The zero-point energy of springs on an infinite decorated chain of three sites per cell

Each site has a position x and a momentum p = −i∂/∂x. H is the sum of h over all shifts of the site numbers by multiples of 3. Enclose the ground-state energy per cell, e₀, for
  (a) 2h = p₁² + p₂² + p₃² + 2x₁² + x₂² + x₃² + 3(x₁ − x₂)² + 4(x₁ − x₃)² + 4(x₁ − x₄)² + 3(x₂ − x₃)² + 3(x₂ − x₅)²
  (b) 2h = p₁² + p₂² + p₃² + 4x₁² + x₂² + 3x₃² + 2(x₁ − x₂)² + 2(x₁ − x₃)² + 4(x₁ − x₄)² + 2(x₂ − x₃)² + 4(x₂ − x₅)²

Bounds are rounded outwards (lower ones down, upper ones up), and the rounded matrix W has its diagonal lowered where the proof needs it. Percentages come from the rounded numbers as printed.

(a) The potential is xᵀKx/2, with K = {K₁₁ = 17, K₁₂ = −3, K₁₃ = −4, K₁₄ = −4, K₂₂ = 13, K₂₃ = −3, K₂₅ = −3, K₃₃ = 8}, symmetric and periodic, with traces taken per cell. Dropping the springs gives e₀ ≥ 1 + √2/2 ≥ 1.7071, and a product of Gaussians gives e₀ ≤ ½Σ√Kᵢᵢ = √2 + √13/2 + √17/2 ≤ 5.2786. The exact answer is ½ tr √K, so let W be a rounded, symmetric √K. With A = ∇ + Wx and R = K − W², 2H = A†·A + ΣWᵢᵢ + xᵀRx. If R is diagonally dominant then R ⪰ 0, and ½ tr W is a lower bound. The energy of the state exp(−xᵀWx/2) exceeds that by ¼ tr(RW⁻¹), which is at most (tr R)/(4w) if W ⪰ w > 0.

Keeping only the diagonal and the bonds, take W = {W₁₁ = 3.4, W₁₂ = −0.5, W₁₃ = −0.7, W₁₄ = −0.5, W₂₂ = 3, W₂₃ = −0.5, W₂₅ = −0.5, W₃₃ = 2.2}.
Then R = {R₁₁ = 4.2, R₁₂ = −0.15, R₁₃ = −0.33, R₁₄ = −0.6, R₁₅ = −0.5, R₁₆ = −0.35, R₁₇ = −0.25, R₂₂ = 3, R₂₃ = −0.75, R₂₄ = −0.5, R₂₆ = −0.25, R₂₈ = −0.25, R₃₃ = 2.42, R₃₄ = −0.35, R₃₅ = −0.25}, whose diagonal dominates by 0.32, 0.1, 0.14. So e₀ ≥ 4.3. Gershgorin's discs give w = 1, and e₀ ≤ 4.3 + 9.62/(4·1) = 6.705, which does not improve on the earlier upper bound.

Keeping only the entries with |i − j| ≤ 6, take W = {W₁₁ = 3.84, W₁₂ = −0.48, W₁₃ = −0.66, W₁₄ = −0.54, W₁₅ = −0.08, W₁₆ = −0.06, W₁₇ = −0.04, W₂₂ = 3.3, W₂₃ = −0.54, W₂₄ = −0.08, W₂₅ = −0.46, W₂₆ = −0.06, W₂₇ = −0.02, W₂₈ = −0.04, W₃₃ = 2.5, W₃₄ = −0.06, W₃₅ = −0.06, W₃₆ = −0.02, W₃₇ = −0.02, W₃₈ = −0.02}.
Then R = {R₁₁ = 0.9812, R₁₂ = −0.0984, R₁₃ = −0.1524, R₁₄ = −0.0548, R₁₅ = 0.0116, R₁₆ = −0.0636, R₁₇ = −0.0172, R₁₈ = −0.1352, R₁₉ = −0.0648, R₁,₁₀ = −0.046, R₁,₁₁ = −0.0076, R₁,₁₂ = −0.0024, R₁,₁₃ = −0.0016, R₂₂ = 1.1408, R₂₃ = −0.2532, R₂₄ = −0.0084, R₂₅ = −0.1452, R₂₆ = 0.0036, R₂₇ = 0.01, R₂₈ = 0.022, R₂₉ = −0.0684, R₂,₁₀ = −0.0276, R₂,₁₁ = −0.0396, R₂,₁₂ = −0.0036, R₂,₁₃ = −0.0016, R₂,₁₄ = −0.0016, R₃₃ = 1.0068, R₃₄ = −0.0776, R₃₅ = −0.0064, R₃₆ = −0.0464, R₃₇ = 0.0416, R₃₈ = 0.0512, R₃₉ = −0.0316, R₃,₁₀ = −0.0164, R₃,₁₁ = −0.0136, R₃,₁₂ = −0.0024, R₃,₁₃ = −0.0012, R₃,₁₄ = −0.0008}, whose diagonal dominates by 0.0216, 0.0228, 0.0252. So e₀ ≥ 4.82. Gershgorin's discs give w = 0.96, and e₀ ≤ 4.82 + 3.1288/(4·0.96) ≤ 5.6348, which does not improve on the earlier upper bound.

Hence 4.82 ≤ e₀ ≤ 5.2786, a gap of 13% of the upper bound on what the springs add (5.2786 − 1.7071 = 3.5715). Numerically (uncertified) e₀ ≈ 5.0664, so the lower bound has 54% of the slack.

(b) Now K = {K₁₁ = 16, K₁₂ = −2, K₁₃ = −2, K₁₄ = −4, K₂₂ = 13, K₂₃ = −2, K₂₅ = −4, K₃₃ = 7}. Without springs, e₀ ≥ 3/2 + √3/2 ≥ 2.3660, and a product of Gaussians gives e₀ ≤ ½Σ√Kᵢᵢ = 2 + √7/2 + √13/2 ≤ 5.1257.

Keeping only the diagonal and the bonds, take W = {W₁₁ = 3.5, W₁₂ = −0.3, W₁₃ = −0.3, W₁₄ = −0.5, W₂₂ = 3, W₂₃ = −0.4, W₂₅ = −0.6, W₃₃ = 2.3}.
Then R = {R₁₁ = 3.07, R₁₂ = −0.17, R₁₃ = −0.38, R₁₄ = −0.5, R₁₅ = −0.33, R₁₆ = −0.15, R₁₇ = −0.25, R₂₂ = 3.03, R₂₃ = 0.03, R₂₄ = −0.33, R₂₅ = −0.4, R₂₆ = −0.24, R₂₈ = −0.36, R₃₃ = 1.46, R₃₄ = −0.15, R₃₅ = −0.24}, whose diagonal dominates by 0.06, 0.17, 0.27. So e₀ ≥ 4.4. Gershgorin's discs give w = 1.1, and e₀ ≤ 4.4 + 7.56/(4·1.1) = 673/110 ≤ 6.1182, which does not improve on the earlier upper bound.

Keeping only the entries with |i − j| ≤ 6, take W = {W₁₁ = 3.74, W₁₂ = −0.3, W₁₃ = −0.34, W₁₄ = −0.52, W₁₅ = −0.06, W₁₆ = −0.04, W₁₇ = −0.04, W₂₂ = 3.28, W₂₃ = −0.36, W₂₄ = −0.06, W₂₅ = −0.6, W₂₆ = −0.04, W₂₇ = −0.02, W₂₈ = −0.06, W₃₃ = 2.48, W₃₄ = −0.04, W₃₅ = −0.04, W₃₆ = −0.02}.
Then R = {R₁₁ = 1.252, R₁₂ = −0.156, R₁₃ = −0.0412, R₁₄ = −0.2164, R₁₅ = 0.0512, R₁₆ = 0.03, R₁₇ = 0.0176, R₁₈ = −0.0988, R₁₉ = −0.0376, R₁,₁₀ = −0.0428, R₁,₁₁ = −0.006, R₁,₁₂ = −0.0016, R₁,₁₃ = −0.0016, R₂₂ = 1.284, R₂₃ = −0.0828, R₂₄ = 0.0288, R₂₅ = −0.202, R₂₆ = −0.0284, R₂₇ = 0.0416, R₂₈ = 0.0224, R₂₉ = −0.0556, R₂,₁₀ = −0.0284, R₂,₁₁ = −0.0732, R₂,₁₂ = −0.0032, R₂,₁₃ = −0.002, R₂,₁₄ = −0.0036, R₃₃ = 0.5972, R₃₄ = 0.0292, R₃₅ = −0.0276, R₃₆ = 0.0432, R₃₇ = −0.0448, R₃₈ = −0.0488, R₃₉ = −0.0036, R₃,₁₀ = −0.0024, R₃,₁₁ = −0.0024}, whose diagonal dominates by 0.0956, 0.02, 0.068. So e₀ ≥ 4.75. Gershgorin's discs give w = 1.08, and e₀ ≤ 4.75 + 3.1332/(4·1.08) ≤ 5.4753, which does not improve on the earlier upper bound.

Hence 4.75 ≤ e₀ ≤ 5.1257, a gap of 14% of the upper bound on what the springs add (5.1257 − 2.366 = 2.7597). Numerically e₀ ≈ 4.9879, so the lower bound has 63% of the slack.